Magnetization steps of spins 1/2 on a closed ladder of 8 rungs with crossed diagonals

All 16 sites have spin s = 1/2. H = Σ J Sᵢ·Sⱼ over 40 bonds:
J = 1 on the path 1–2–…–16, 1–8, 1–9, 1–10, 1–16, 2–9, 2–10, 2–11, 3–10, 3–11, 3–12, 4–11, 4–12, 4–13, 5–12, 5–13, 5–14, 6–13, 6–14, 6–15, 7–14, 7–15, 7–16, 8–15, 8–16, 9–16
Bound the lowest energy E(S) of each total spin. With M the total Sᶻ, which M are provably the ground state's in H − hM?

Bounds on E(S) are rounded outwards (lower ones down, upper ones up). Gaps, steps and percentages come from the printed numbers.

The polarized state has E(8) = 40×0.25 = 10. A magnon Σ uᵢS⁻ᵢ lowers this by ε if εuᵢ = Σⱼ J sⱼ(uᵢ − uⱼ). Here Σⱼ J sⱼ is 2.5 on every site, which leads to ε(ε − 2)²(ε − 3)⁸(ε − 4)(ε² − 4ε + 2)² = 0. The largest ε is 4. Magnons are bosons whose hard cores and SᶻSᶻ repulsion (J > 0) only raise the energy, so E(8 − k) ≥ 10 − 4k, and ε is the saturation field. A mode with this ε has u = 1 on {1,3,5,7,9,11,13,15} and −1 on {2,4,6,8,10,12,14,16}.

For S = 2, split H − 2M into solvable pieces and their symmetry images, whose minima add up to a lower bound. S(A) sums the spins on the sites A, and a ⊗ b → c gives the sizes of two spins and of their sum. M′ is a piece's own M:
  −S₁·S₉ is least at 1/2 ⊗ 1/2 → 1: −0.25; likewise S₂·S₁₀, S₃·S₁₁, S₄·S₁₂, S₅·S₁₃, S₆·S₁₄, S₇·S₁₅ and S₈·S₁₆
  0.5 S(1,2,9,10)² − M′ is least at spin 0: 0.5×0 − 1×0 = 0 [8 images]
Bonds in several pieces get their full J: 2×1 − 1 = 1 on 1–9 (and bonds equivalent by symmetry). The pieces' fields total 2×1 = 2 on every site. Subtract the squares' s(s+1) terms, 12. The sum is −8×0.25 − 12 = −14, so at M = S, E(S) ≥ −14 + 2S.

A moment bound minimizes ⟨H⟩ requiring only ⟨O†O⟩ ≥ 0 for spin polynomials O of a given degree (at degree 3, scalars and vectors on connected sites), and that S² acts as S(S+1) in the moments used. From degree 2 it also uses two facts about a sector's lowest state: ⟨[H, Sᵢ·Sⱼ×Sₖ]⟩ = 0, and ⟨[O, [H, O]]⟩ ≥ 0 for O = Σ c Sᵢ·Sⱼ. At S = 2 the sizes are 5 (<0.1 s), 59 (<0.1 s) and 146 (0.2 s) moments. Certified bounds on E(S), with the pieces retuned for each S:
S | multiplets | magnons ≥ | pieces ≥ | degree 1 ≥ | degree 2 ≥ | degree 3 ≥ | trial ≤
7 | 15 | 6.000 | 6.000 | −4.001 | 5.997 | 5.999 | 6.000
6 | 104 | 2.000 | 2.000 | −7.501 | 2.193 | 2.269 | 2.299
5 | 440 | −2.000 | −2.000 | −10.501 | −1.094 | −0.983 | −0.917
4 | 1260 | −6.000 | −5.667 | −13.001 | −3.849 | −3.726 | −3.638
3 | 2548 | −10.000 | −7.917 | −15.001 | −6.065 | −5.961 | −5.875
2 | 3640 | −14.000 | −10.000 | −16.501 | −7.740 | −7.672 | −7.596
1 | 3432 | −18.000 | −11.000 | −17.501 | −8.866 | −8.813 | −8.743
0 | 1430 | −22.000 | −12.000 | −18.001 | −9.390 | −9.357 | −9.336

Relative to the spectrum's width, about 10 + 9.336 = 19.336, the worst gaps to the trial energies are 65% for magnons (at S = 0), 14% for pieces (at S = 0), 52% for degree 1 (at S = 7), 1.1% for degree 2 (at S = 4) and 0.46% for degree 3 (at S = 4).

M = S is lowest wherever its trial energy − hS is below the lower bound − hS′ of every other spin S′. That proves these steps below saturation:
  M = 0 between h = 0 and −8.813 + 9.336 = 0.523
  M = 1 between h = −8.743 + 9.357 = 0.614 and −7.672 + 8.743 = 1.071
  M = 2 between h = −7.596 + 8.813 = 1.217 and −5.961 + 7.596 = 1.635
  M = 3 between h = −5.875 + 7.672 = 1.797 and −3.726 + 5.875 = 2.149
  M = 4 between h = −3.638 + 5.961 = 2.323 and −0.983 + 3.638 = 2.655
  M = 5 between h = −0.917 + 3.726 = 2.809 and 2.269 + 0.917 = 3.186
  M = 6 between h = 2.299 + 0.983 = 3.282 and 6 − 2.299 = 3.701
  M = 7 between h = 6 − 2.269 = 3.731 and 10 − 6 = 4
The widest of these, at M = 0, spans 13% of the saturation field.